The best order of 9 unequal parallel dipoles on a ring

9 classical particles move on a circle of radius 1: 3 of kind A (moment q = 4), 4 of kind B (moment q = 6) and 2 of kind C (moment q = 9). A pair at chord distance r adds qq′/r³. Find the order in the ground state, and enclose its energy E₀.

Bounds, including the cost of other orders, are rounded outwards (lower ones down, upper ones up), and the closest rival's energy down and its slack up. Percentages come from the printed bounds.

Clusters first. Each pair is best off diametrically opposite, which gives AA 3 × 2, AB 12 × 3, AC 6 × 4.5, BB 6 × 4.5, BC 8 × 6.75, CC 1 × 10.125. So E₀ ≥ 160.125. The sum of a triple's three such pair energies has the minimum (certified as below) AAA 9.238 (×1), AAB 12.226 (×12), AAC 16.481 (×6), ABB 16.035 (×18), ABC 21.446 (×24), ACC 28.496 (×3), BBB 20.785 (×4), BBC 27.509 (×12), BCC 36.079 (×4). Each pair lies in 7 triples, and dividing the total by 7 gives E₀ ≥ 243.03. The 126 clusters of 4, divided by 21, give 346.26. The 126 clusters of 5, divided by 35, give 471.22.

In a fixed cyclic order a pair's angle θ stays between 0 and 2π, and with r = 2 sin(θ/2) its energy has a second derivative of at least (3/32)qq′. Under shifts δ with Σqδ = 0, the pairs' Taylor terms ½ × (3/32)qq′(δ − δ′)² add up to (81/32)Σqδ², as Σq = 54. So trial angles with net torques G (per radian) bound their whole order by E ≥ E_trial − Σ (8/81)G²/q. Take ABBBBACAC at 0, 37.12, 77.73, 118.38, 158.99, 196.11, 237, 278.06, 319.12 degrees. For each later particle, a row gives the distance, the pair energy and the torque on that particle, each calculated from the angles.
A₁ | 0.637, 93.0296, 415.6075 | 1.255, 12.1424, 22.6007 | 1.718, 4.7352, 4.2358 | 1.966, 3.1561, 0.8778 | 1.98, 2.0604, −0.4374 | 1.758, 6.6301, −5.3997 | 1.311, 7.0956, −12.2567 | 0.698, 105.6554, −425.2393
B₂ | 0.694, 107.6858, 436.5517 | 1.302, 16.2977, 28.4921 | 1.748, 6.7387, 5.618 | 1.966, 3.1561, 0.8778 | 1.97, 7.0633, −1.8567 | 1.724, 4.6855, −4.135 | 1.259, 27.0825, −50.1661
B₃ | 0.695, 107.3816, 434.8521 | 1.302, 16.2977, 28.4921 | 1.718, 4.7352, 4.2358 | 1.967, 7.0915, 1.9456 | 1.969, 3.1458, −0.8461 | 1.72, 10.6161, −9.4532
B₄ | 0.694, 107.6858, 436.5517 | 1.255, 12.1424, 22.6007 | 1.72, 10.6144, 9.4498 | 1.969, 3.1457, 0.8456 | 1.967, 7.0919, −1.9466
B₅ | 0.637, 93.0296, 415.6075 | 1.259, 27.0737, 50.1409 | 1.724, 4.6848, 4.1336 | 1.97, 7.063, 1.8557
A₆ | 0.699, 105.5812, 424.8274 | 1.311, 7.0934, 12.2509 | 1.758, 6.6291, 5.3978
C₇ | 0.701, 104.331, 417.9018 | 1.314, 35.7272, 61.5189
A₈ | 0.701, 104.331, 417.9018
particle | G | slack
A₁ | 0.0113 | 3.2×10⁻⁶
B₂ | 0.2257 | 0.00084
B₃ | −0.0739 | 9.0×10⁻⁵
B₄ | 0.0788 | 0.00010
B₅ | −0.1981 | 0.00065
A₆ | 0.4083 | 0.0041
C₇ | −0.3134 | 0.0011
A₈ | −0.0077 | 1.5×10⁻⁶
C₉ | −0.131 | 0.00019
The rows' pair energies sum to 234.5048 + 172.7096 + 149.2679 + 140.6802 + 131.8511 + 119.3037 + 140.0582 + 104.331. The minimum for ABBBBACAC is therefore in [1192.6994, 1192.7066].

trial for ABBBBACAC | lower | upper | gap/E₀
equal spacing | −562 | 1201 | 148%
equilibrium rounded to 5° | −2052 | 1210 | 273%
equilibrium rounded to 1° | 1102 | 1194 | 7.7%
equilibrium rounded to 0.1° | 1191.78 | 1192.72 | 0.079%
Measured from the final upper bound, the cluster bounds leave 87%, 80%, 71% and 60%.

The closest rival, ABBBACABC, taken at 0, 37.1, 77.7, 118.3, 155.4, 196.2, 237.1, 274.3, 319.1, has the torques −0.844, 1.168, 0.124, −0.869, −2.024, 2.911, −0.964, 1.885, −1.386, so it can't go below its energy less its slack, 1194.106 − 0.350 = 1193.756. Certifying all 76 orders (up to rotation and reflection) at their equilibria, in interval arithmetic, took 0.2 s. The table has the lowest 14 and the highest two.
rank | order | spacings, each to the nearest degree | E, at least
1 | ABBBBACAC | 37, 41, 41, 41, 37, 41, 41, 41, 41 | 1192.7064
2 | ABBBACABC | 37, 41, 41, 37, 41, 41, 37, 45, 41 | 1194.10
3 | ABBACABBC | 37, 41, 37, 41, 41, 37, 41, 45, 41 | 1194.24
4 | ABACABBBC | 37, 37, 41, 41, 37, 41, 41, 45, 41 | 1194.32
5 | ABBBABCAC | 37, 41, 41, 37, 37, 45, 41, 41, 41 | 1194.61
6 | ABBABBCAC | 37, 40, 37, 37, 41, 45, 41, 41, 41 | 1194.88
7 | ABABBBCAC | 37, 37, 37, 41, 41, 45, 41, 41, 41 | 1195.04
8 | AACABBBBC | 34, 41, 41, 37, 41, 41, 41, 45, 41 | 1195.47
9 | ABBACBABC | 37, 41, 37, 41, 45, 37, 37, 45, 41 | 1195.84
10 | ABBABCABC | 37, 40, 37, 37, 45, 41, 37, 45, 41 | 1195.98
11 | ABBABCBAC | 37, 40, 37, 37, 45, 45, 37, 41, 41 | 1196.07
12 | ABACBABBC | 37, 37, 41, 45, 37, 37, 41, 45, 41 | 1196.10
13 | ABABCABBC | 37, 37, 37, 45, 41, 37, 41, 45, 41 | 1196.18
14 | ABABCBBAC | 37, 37, 37, 45, 45, 41, 37, 41, 41 | 1196.30
75 | AAABBBCCB | 33, 33, 37, 40, 41, 45, 49, 45, 37 | 1207.61
76 | AAABBCCBB | 33, 33, 37, 41, 45, 49, 45, 41, 37 | 1207.95
The first equilibrium's energy is at most 1192.7065. So 1192.7064 ≤ E₀ ≤ 1192.7065, and the ground state is ABBBBACAC. Any inequivalent order costs at least 1.3 more, about 0.11% of E₀.